Two-photon Rabi model: lowest level of a sector

A doublet (σz = ±1, σ₊ = σ₋† = |↑⟩⟨↓|) couples to an untruncated oscillator a. In units of a's quantum,
H = a†a + 2.5σz + 0.25(a² + a†²)(σ₊ + σ₋).
Enclose the lowest energy E among the states that H connects to |1,↓⟩ (one quantum).

Bounds are rounded outwards (lower ones down, upper ones up). Gaps, misses and percentage errors come from the printed numbers.

a²σ₊ annihilates |1,↓⟩, and a†²σ₊ and a†²σ₋ alternately generate |1,↓⟩, |3,↑⟩, |5,↓⟩, |7,↑⟩, |9,↓⟩, …. In this chain d(n) = ⟨n|H|n⟩ and β(n) = ⟨n−1|H|n⟩², counting sites from 0.
|4j+1,↓⟩: d(2j) = (4j+1) − 2.5 = 4j − 1.5, β(2j) = 0.0625(4j+1)(4j).
|4j+3,↑⟩: d(2j+1) = (4j+3) + 2.5 = 4j + 5.5, β(2j+1) = 0.0625(4j+3)(4j+2).
Thus d = −1.5, 5.5, 2.5, 9.5, 6.5, 13.5, 10.5, 17.5, … and β = 0, 0.375, 1.25, 2.625, 4.5, 6.875, 9.75, 13.125, ….

For any weight q > 0, a link can lower the energy by at most qψ(n)² + (β/q)ψ(n−1)², by a completed square. So H ≥ diag R, with R(n) = d(n) − q(n) − β(n+1)/q(n+1) and q(0) = 0. The weights q(2j) = 0.625(4j+1) and q(2j+1) = 0.625(4j+3) give, for n ≥ 1,
R(2j) = 4j − 1.5 − 0.625(4j+1) − 0.1(4j+2) = 1.1j − 2.325,
R(2j+1) = 4j + 5.5 − 0.625(4j+3) − 0.1(4j+4) = 1.1j + 3.225.
So R = −1.7, 3.225, −1.225, 4.325, −0.125, … and E ≥ R(0) = −1.7.

Now keep sites 0 to 3 exact. Beyond site 3, R(n) ≥ R(4) = −0.125 ≥ x = −1.5559, so there the pivots of H − x, eliminated inwards by p(n) = d(n) − x − β(n+1)/p(n+1), are at least q(n). From q(4) = 5.625, rounding down:
p(3): 11.0559 − 4.5/5.625 → 10.2559
p(2): 4.0559 − 2.625/10.2559 → 3.7999
p(1): 7.0559 − 1.25/3.7999 → 6.7269
p(0): 0.0559 − 0.375/6.7269 → 0.0001
All are positive, so E ≥ −1.5559. The state ψ = (200, −18, 5, −1) has Σψ² = 40350 and Σdψ² = −60000 + 1782 + 62.5 + 9.5 = −58146, and the links subtract 2(3600√0.375 + 90√1.25 + 5√2.625) ≥ 4626.5, so ⟨H⟩ ≤ (−58146 − 4626.5)/40350 ≤ −1.5557.

The coupling lowers the level by S = d(0) − E ≈ 0.0557. Each row is a separate certificate, whose pivots keep more digits than the worked ones.
last site kept | lower (pivots) | upper (chain cut there) | gap/S | time
1 | −1.5564 | −1.5531 | 0.059 | 4 ms
2 | −1.55602 | −1.55557 | 0.0081 | 4 ms
3 | −1.555748 | −1.555734 | 2.5e-4 | 3 ms
4 | −1.5557445 | −1.5557431 | 2.5e-5 | 3 ms
5 | −1.555743753 | −1.555743699 | 9.7e-7 | 4 ms

The bound −1.7 misses by 259% of S, of which 28% is ⟨R⟩ − R(0) and 72% the dropped squares. Uncertified, ⟨a†a⟩ ≈ 1.02 and ⟨σz⟩ ≈ −0.984.

Second-order perturbation theory about site 0 gives −1.5 − 0.375/7 ≈ −1.553571, which is too high by 3.9% of S. Fourth order adds (0.375/7²)(0.375/7 − 1.25/4) ≈ −0.001982, and the sum, −1.555553, is too high by 0.34% of S. Without the odd links (rotating-wave approximation) the lowest level is the unpaired |1,↓⟩, at −1.5, which is too high by 100% of S.

With the couplings scaled by λ, new round weights, and the miss and S taken from each row's upper bound:
λ | bound from the least R | E | its miss/S
0.25 | −1.51250 | [−1.50336, −1.50335] | 273%
0.5 | −1.5500 | [−1.5136, −1.5135] | 270%
1.5 | −1.875 | [−1.634, −1.633] | 182%